The dipole moment μ_z of AuCN from energy bounds alone

AuCN is linear, in the order Au–C–N along z. It has Au–C = 1.94 Å and C–N = 1.16 Å. Ĥ is the Coulomb Hamiltonian of 10 electrons (22 more are frozen) in 9 orbitals: 1δ⁴ 3π⁴ 8σ² of Hartree–Fock (RHF) in def2-TZVP (whose core potential replaces a further 60 electrons, not counted in the labels), and the span of their 4 most occupied MP2 natural virtuals. Its rounded integrals define a finite-basis problem, not the continuum one. Energies are in mEh, with totals counted from E(RHF) = −227.125 Eh. The Fock levels are 1δ −523, 3π −429, 8σ −429, 4π 345 and 5π 695. Percentages are uncertified weights of vectors in excitations i → a of the RHF determinant (only the largest are listed).

ψ is the lowest of 1374 ¹A₁ states (in C₂v), and A is the dipole moment μ_z, Σqz over all charges q, about the centre of nuclear charge (in D). Operators are projected on these states. Enclose ⟨A⟩ in ψ from the concavity of the lowest energy of Ĥ + λA, using a sharp floor under the second level and these trial states, found anew at each λ in fixed orbitals: configuration interaction truncated by excitation rank. Bounds are rounded outwards. Widths are taken from the printed bounds; other table entries, intermediate steps and diagnostics use unrounded values.

As exceptions, the worked example's bounds on ⟨A⟩, its δ, each λ* and ratios quoted in the text come from the printed numbers. The Ritz bound U is rounded up, and Temple's L down.

Shell by shell, RHF gives 25.149 (frozen electrons) + 4×1.761 (1δ) − 4×9.254 (3π) − 2×1.340 (8σ) ≈ −7.5. A's spectrum lies between A₋ = −54.8 and A₊ = 31.8. With ψ as a trial state, the lowest ¹A₁ level of Ĥ + λ(A + 7.5) obeys E₀(λ) ≤ E₀(0) + λ(⟨A⟩ + 7.5). So ⟨A⟩ is enclosed by a Ritz bound U ≥ E₀(0) and Temple's L = E − σ²/(β − E) ≤ E₀(±λ), where E and σ are a trial state's mean energy and spread. β is the second level (at λ = 0, 97% 3π → 4π) rounded down, and is proved by an untimed Cholesky factorization after lifting the lowest state. λ is in mEh per D.

CISDT (279 functions) has U = −74.0. At λ = 20, L = −88.58 − 76.875²/(321 + 88.58) ≈ −103.1, so ⟨A⟩ ≥ −7.5 + (−103.1 + 74.0)/20 ≈ −9.0. At λ = −20, L = −85.97 − 71.278²/(326 + 85.97) ≈ −98.4, so ⟨A⟩ ≤ −7.5 + (−74.0 + 98.4)/20 ≈ −6.2.
λ | E | σ | β | L | ⟨A⟩
−100 | −501.5 | 85.8 | −316 | −541.3 | ≤ −2.8
−50 | −158.1 | 43.8 | 215 | −163.3 | ≤ −5.7
−20 | −86.0 | 71.3 | 326 | −98.4 | ≤ −6.2
−10 | −76.6 | 78.1 | 337 | −91.4 | ≤ −5.7
−5 | −74.5 | 80.2 | 339 | −90.1 | ≤ −4.2
0 | −74.1 | 81.4 | 339 | −90.2 | –
5 | −75.3 | 81.7 | 337 | −91.5 | ≥ −11.0
10 | −78.1 | 81.0 | 334 | −94.1 | ≥ −9.6
20 | −88.6 | 76.9 | 321 | −103.1 | ≥ −9.0
50 | −156.7 | 49.5 | 247 | −162.9 | ≥ −9.3
100 | −456.7 | 109 | −415 | −742.9 | ≥ −14.2

Summed over excited states, the uncertified curvature −E₀″(0) is χ = 2×1.91²/705 (81% 3π² → 4π²) + 2×4.30²/709 (75% 3π → 4π) + … ≈ 0.0630. If the uncertainty δ = U − L(0) = 16.2 and χ stayed constant, ±λ would give a width of 2δ/λ + χλ, which is least, 2.9, at λ* = √(32.4/0.0630) ≈ 23. Of the actual 2.8, rounding aside, about 48% comes from curvature, 41% from the errors of L and the rest from the error of U. Upper bounds E cannot replace L: doing so at λ = ±0.2 would claim [−7.5835, −7.5703], and miss the true −7.5909.

For each trial space, trying round λ in a range set by λ*, the excitation gap and A's spread, and with the width in units of 0.0837, the distance from RHF's −7.5072 to the uncertified true −7.5909:
trial | dimension | ms each | δ | λ* | best λ tried | lower | upper | width
RHF | 1 | <0.1 | 320 | 100 | ±50 | −24 | 12 | 430
CISD | 67 | 0.3 | 17 | 23 | ±20 | −9.4 | −5.6 | 45
CISDT | 279 | 3 | 16 | 23 | ±20 | −9.0 | −6.2 | 33
CISDTQ | 732 | 27 | 0.27 | 2.9 | ±2 | −7.79 | −7.38 | 4.9
CISDTQ5 | 1116 | 100 | 0.26 | 2.9 | ±2 | −7.79 | −7.40 | 4.7
CISDTQ56 | 1328 | 180 | 0.00070 | 0.15 | ±0.2 | −7.601 | −7.581 | 0.24

From CISDT to CISDTQ56, δ shrinks 23000-fold and the width 140-fold. The RHF value, −7.5072, is first excluded by CISDTQ56, and that proves that correlation in this space lowers ⟨A⟩ by 0.073 to 0.094 D. ⟨A⟩ is negative, as CISD is the first to prove, so that the N end is the negative one. Of the uncertified shift, −0.0837, changes of occupation (chiefly 1δ −0.007, 3π −0.097, 8σ −0.009, 4π +0.095 and 5π +0.018) supply 0.0247. The other −0.1084 is off-diagonal, A_pq times the density matrix, with its largest terms from 4π–5π (4×2.93×(−0.00684) ≈ −0.080) and 3π–4π (4×3.07×(−0.00231) ≈ −0.028).